Energy bounds for the spin-½ XXZ chain with Fibonacci bonds

An infinite chain has spins Sₙ of length ½ (ħ = 1). A bond of type A adds −(SˣₙSˣₙ₊₁ + SʸₙSʸₙ₊₁) − 2 SᶻₙSᶻₙ₊₁ to H, and one of type B adds SˣₙSˣₙ₊₁ + SʸₙSʸₙ₊₁ + 2 SᶻₙSᶻₙ₊₁. The letters are those of the infinite word that A → AB, B → A generates. Bound the ground-state energy per site, e.

Bounds are rounded outwards (lower ones down, upper ones up). Gaps come from the printed bounds.

The word begins ABAABABAABAABABAABABAABA. The letter counts transform by [[1, 1], [1, 0]], with leading eigenvalue (1 + √5)/2, so A and B have frequencies (−1 + √5)/2 and (3 − √5)/2. Counting longer words in the substituted ones gives theirs likewise. Share each term equally among the windows of three spins that hold it. H is the sum of the windows' operators, so e is at least the mean of their lowest levels.

bonds | frequency | operator | lowest level
AA | −2 + √5 | −0.5 (Sˣ₁Sˣ₂ + Sʸ₁Sʸ₂) − Sᶻ₁Sᶻ₂ − 0.5 (Sˣ₂Sˣ₃ + Sʸ₂Sʸ₃) − Sᶻ₂Sᶻ₃ | −0.5
AB | (3 − √5)/2 | −0.5 (Sˣ₁Sˣ₂ + Sʸ₁Sʸ₂) − Sᶻ₁Sᶻ₂ + 0.5 (Sˣ₂Sˣ₃ + Sʸ₂Sʸ₃) + Sᶻ₂Sᶻ₃ | −√6/4 ≈ −0.6124
BA | (3 − √5)/2 | 0.5 (Sˣ₁Sˣ₂ + Sʸ₁Sʸ₂) + Sᶻ₁Sᶻ₂ − 0.5 (Sˣ₂Sˣ₃ + Sʸ₂Sʸ₃) − Sᶻ₂Sᶻ₃ | −√6/4 ≈ −0.6124

So e ≥ −0.5859.

On four spins equal shares give −0.5831. Shares may depend on the word, if they still add up along the chain. These optimized and rounded ones do better:

bonds | frequency | operator | lowest level
AAB | −2 + √5 | −(Sˣ₂Sˣ₃ + Sʸ₂Sʸ₃) − 2 Sᶻ₂Sᶻ₃ + 0.5 (Sˣ₃Sˣ₄ + Sʸ₃Sʸ₄) + Sᶻ₃Sᶻ₄ | (1 − √57)/8 ≈ −0.8187
ABA | (3 − √5)/2 | 0 | 0
BAA | −2 + √5 | 0.5 (Sˣ₁Sˣ₂ + Sʸ₁Sʸ₂) + Sᶻ₁Sᶻ₂ − (Sˣ₂Sˣ₃ + Sʸ₂Sʸ₃) − 2 Sᶻ₂Sᶻ₃ | (1 − √57)/8 ≈ −0.8187
BAB | (7 − 3√5)/2 | 0.5 (Sˣ₁Sˣ₂ + Sʸ₁Sʸ₂) + Sᶻ₁Sᶻ₂ − (Sˣ₂Sˣ₃ + Sʸ₂Sʸ₃) − 2 Sᶻ₂Sᶻ₃ + 0.5 (Sˣ₃Sˣ₄ + Sʸ₃Sʸ₄) + Sᶻ₃Sᶻ₄ | −√6/2 ≈ −1.2247

So e ≥ −0.5653.

On five spins equal shares give −0.5699. These optimized and rounded ones do better:

bonds | frequency | operator | lowest level
AABA | −2 + √5 | −0.1 (Sˣ₁Sˣ₂ + Sʸ₁Sʸ₂) − 0.05 Sᶻ₁Sᶻ₂ − 0.3 (Sˣ₂Sˣ₃ + Sʸ₂Sʸ₃) − 0.65 Sᶻ₂Sᶻ₃ + 0.25 (Sˣ₃Sˣ₄ + Sʸ₃Sʸ₄) + Sᶻ₃Sᶻ₄ − 0.25 (Sˣ₄Sˣ₅ + Sʸ₄Sʸ₅) − 0.35 Sᶻ₄Sᶻ₅ | −0.5446
ABAA | −2 + √5 | −0.25 (Sˣ₁Sˣ₂ + Sʸ₁Sʸ₂) − 0.35 Sᶻ₁Sᶻ₂ + 0.25 (Sˣ₂Sˣ₃ + Sʸ₂Sʸ₃) + Sᶻ₂Sᶻ₃ − 0.3 (Sˣ₃Sˣ₄ + Sʸ₃Sʸ₄) − 0.65 Sᶻ₃Sᶻ₄ − 0.1 (Sˣ₄Sˣ₅ + Sʸ₄Sʸ₅) − 0.05 Sᶻ₄Sᶻ₅ | −0.5446
ABAB | (7 − 3√5)/2 | −0.25 (Sˣ₁Sˣ₂ + Sʸ₁Sʸ₂) − 0.35 Sᶻ₁Sᶻ₂ + 0.35 (Sˣ₂Sˣ₃ + Sʸ₂Sʸ₃) + Sᶻ₂Sᶻ₃ − 0.25 (Sˣ₃Sˣ₄ + Sʸ₃Sʸ₄) − 0.65 Sᶻ₃Sᶻ₄ + 0.15 (Sˣ₄Sˣ₅ + Sʸ₄Sʸ₅) | −0.5899
BAAB | −2 + √5 | 0.25 (Sˣ₁Sˣ₂ + Sʸ₁Sʸ₂) − 0.35 (Sˣ₂Sˣ₃ + Sʸ₂Sʸ₃) − 0.95 Sᶻ₂Sᶻ₃ − 0.35 (Sˣ₃Sˣ₄ + Sʸ₃Sʸ₄) − 0.95 Sᶻ₃Sᶻ₄ + 0.25 (Sˣ₄Sˣ₅ + Sʸ₄Sʸ₅) | −0.5415
BABA | (7 − 3√5)/2 | 0.15 (Sˣ₁Sˣ₂ + Sʸ₁Sʸ₂) − 0.25 (Sˣ₂Sˣ₃ + Sʸ₂Sʸ₃) − 0.65 Sᶻ₂Sᶻ₃ + 0.35 (Sˣ₃Sˣ₄ + Sʸ₃Sʸ₄) + Sᶻ₃Sᶻ₄ − 0.25 (Sˣ₄Sˣ₅ + Sʸ₄Sʸ₅) − 0.35 Sᶻ₄Sᶻ₅ | −0.5899

So e ≥ −0.5571.

From above, cut the chain into blocks in symmetrized ground states, so that cut bonds average to zero. For example, open blocks have ground energies −0.500 for A, −1.000 for B, −1.719 for AAB, −1.637 for ABA and −2.137 for BAB. Optimized cuts give e ≤ −0.381 for blocks of up to 2 spins, −0.464 for 4, −0.488 for 6, −0.504 for 8, −0.512 for 10, −0.518 for 12 and −0.523 for 14. With up to six, the main blocks are BAABA (29% of the spins), ABAAB (26%) and BAAB (20%). After 15 substitutions A and B become blocks of 1597 and 987 spins that tile the chain with the frequencies of A and B. On them, matrix-product states of bond dimension 16 have energies of at most −877.399 and −542.285, so the mean energy over the mean length gives e ≤ −0.54941.

In the optimized lower bounds below, each window may pass to the next any operator on their common spins, which can beat the shares printed above. A gap is the distance to −0.54941, as a fraction of |e| ≈ 0.54941.

spins | words | equal shares | gap | optimized | gap | time
3 | 3 | −0.5859 | 6.6% | −0.5859 | 6.6% | 0.07 s
4 | 4 | −0.5831 | 6.1% | −0.5652 | 2.9% | 0.2 s
5 | 5 | −0.5699 | 3.7% | −0.5569 | 1.4% | 0.3 s
6 | 6 | −0.567 | 3.2% | −0.5506 | 0.22% | 0.6 s
7 | 7 | −0.564 | 2.7% | −0.55013 | 0.13% | 5 s

Hence −0.55013 ≤ e ≤ −0.54941. The lower bound comes from the optimized windows of seven spins in this table, by a separate certificate that is not printed.